Bazley's projection for a perturbed oscillator in three dimensions

(a) A particle in three dimensions has H = −∇² + V with V = V₀ + P, V₀ = r² and P = 6/(r⁴ + 2) (ħ²/2m = 1). E₀ is its lowest energy. Bound E₀ from below using only matrix elements of 1/P.
(b) As in (a), with P = 12/(r⁴ + 2).

Bounds are rounded outwards (lower ones down, upper ones up). Gaps and percentages come from the rounded numbers as printed.

(a) The ground state has no node, so work among radial states. Here ∇²ψ = ψ″ + 2ψ′/r, with weight r².

With V₀ alone the levels are eₙ = 4n + 3, so E₀ ≥ 3. As P > 0, Cauchy–Schwarz gives P ≥ Σ|φᵢ⟩(M⁻¹)ᵢⱼ⟨φⱼ| over the first few eigenfunctions, with Mᵢⱼ = (φᵢ, φⱼ/P). This leaves all other levels unmoved. Here 1/P = r⁴/6 + 1/3. In units of ‖φ₀‖², integrals are averages over e^(−r²), with ⟨rⁿ⁺²⟩/⟨rⁿ⟩ = (n + 3)/2.

Start with φ₀ = e^(−r²/2):
  M₀₀ = ⟨1/3 + r⁴/6⟩ = 1/3 + 5/8 = 23/24
The lowest level moves to 3 + 24/23 = 93/23, which is under e₁ = 7 and so bounds E₀.

Add φ₁ = (1 − 2r²/3)e^(−r²/2), of energy 7 and squared norm 2/3:
  M₀₁ = ⟨1/3 − 2r²/9 + r⁴/6 − r⁶/9⟩ = 1/3 − 1/3 + 5/8 − 35/24 = −5/6
  M₁₁ = ⟨1/3 − 4r²/9 + 17r⁴/54 − 2r⁶/9 + 2r⁸/27⟩ = 1/3 − 2/3 + 85/72 − 35/12 + 35/8 = 83/36
On this span the operator is diag(e) + M⁻¹diag(‖φ‖²) = [[5919/1309, 480/1309], [720/1309, 9715/1309]]. Its characteristic equation 1309E² − 15634E + 43665 = 0 has no root below 4.453, which is under e₂ = 11 and so bounds E₀.

Upper bound. Take ψ = (2 + r⁴)φ with φ = e^(−7r²/8), where the prefactor cancels the denominator of P. Averaging over the normalized φ², ⟨rⁿ⁺²⟩/⟨rⁿ⟩ = 2(n + 3)/7, so ⟨r²⟩ = 6/7, ⟨r⁴⟩ = 60/49, ⟨r⁶⟩ = 120/49, ⟨r⁸⟩ = 2160/343 and ⟨r¹⁰⟩ = 47520/2401. Then
  norm = ⟨r⁸ + 4r⁴ + 4⟩ = 2160/343 + 240/49 + 4 = 5212/343
  kinetic = ⟨49r¹⁰/16 − 14r⁸ + 113r⁶/4 − 28r⁴ + 49r²/4⟩ = 2970/49 − 4320/49 + 3390/49 − 240/7 + 21/2 = 1749/98
  potential = ⟨r¹⁰ + 4r⁶ + 6r⁴ + 4r² + 12⟩ = 47520/2401 + 480/49 + 360/49 + 24/7 + 12 = 125724/2401
and E₀ ≤ (1749/98 + 125724/2401)/(5212/343) < 4.621.

So 4.453 ≤ E₀ ≤ 4.621, a gap of 11% of the shift that P causes (1.54). Numerically (uncertified) E₀ ≈ 4.5442. On the same scale the lower bounds 3.000, 4.043 and 4.453 miss it by 100%, 33% and 5.9%, and the upper by 5.0%.

(b) With V₀ alone the levels are eₙ = 4n + 3, so E₀ ≥ 3. Here 1/P = r⁴/12 + 1/6.

Start with φ₀ = e^(−r²/2):
  M₀₀ = ⟨1/6 + r⁴/12⟩ = 1/6 + 5/16 = 23/48
The lowest level moves to 3 + 48/23 = 117/23, which is under e₁ = 7 and so bounds E₀.

Add φ₁ = (1 − 2r²/3)e^(−r²/2), of energy 7 and squared norm 2/3:
  M₀₁ = ⟨1/6 − r²/9 + r⁴/12 − r⁶/18⟩ = 1/6 − 1/6 + 5/16 − 35/48 = −5/12
  M₁₁ = ⟨1/6 − 2r²/9 + 17r⁴/108 − r⁶/9 + r⁸/27⟩ = 1/6 − 1/3 + 85/144 − 35/24 + 35/16 = 83/72
On this span the operator is diag(e) + M⁻¹diag(‖φ‖²) = [[7911/1309, 960/1309], [1440/1309, 10267/1309]]. Its characteristic equation 1309E² − 18178E + 60993 = 0 has no root below 5.671, which is under e₂ = 11 and so bounds E₀.

Upper bound. Take ψ = (2 + r⁴)φ with φ = e^(−3r²/4), where the prefactor cancels the denominator of P. Averaging over the normalized φ², ⟨rⁿ⁺²⟩/⟨rⁿ⟩ = (n + 3)/3, so ⟨r²⟩ = 1, ⟨r⁴⟩ = 5/3, ⟨r⁶⟩ = 35/9, ⟨r⁸⟩ = 35/3 and ⟨r¹⁰⟩ = 385/9. Then
  norm = ⟨r⁸ + 4r⁴ + 4⟩ = 35/3 + 20/3 + 4 = 67/3
  kinetic = ⟨9r¹⁰/4 − 12r⁸ + 25r⁶ − 24r⁴ + 9r²⟩ = 385/4 − 140 + 875/9 − 40 + 9 = 809/36
  potential = ⟨r¹⁰ + 4r⁶ + 12r⁴ + 4r² + 24⟩ = 385/9 + 140/9 + 20 + 4 + 24 = 319/3
and E₀ ≤ (809/36 + 319/3)/(67/3) = 4637/804 < 5.768.

So 5.671 ≤ E₀ ≤ 5.768, a gap of 3.6% of the shift that P causes (2.71). Numerically (uncertified) E₀ ≈ 5.7109. On the same scale the lower bounds 3.000, 5.086 and 5.671 miss it by 100%, 23% and 1.5%, and the upper by 2.1%.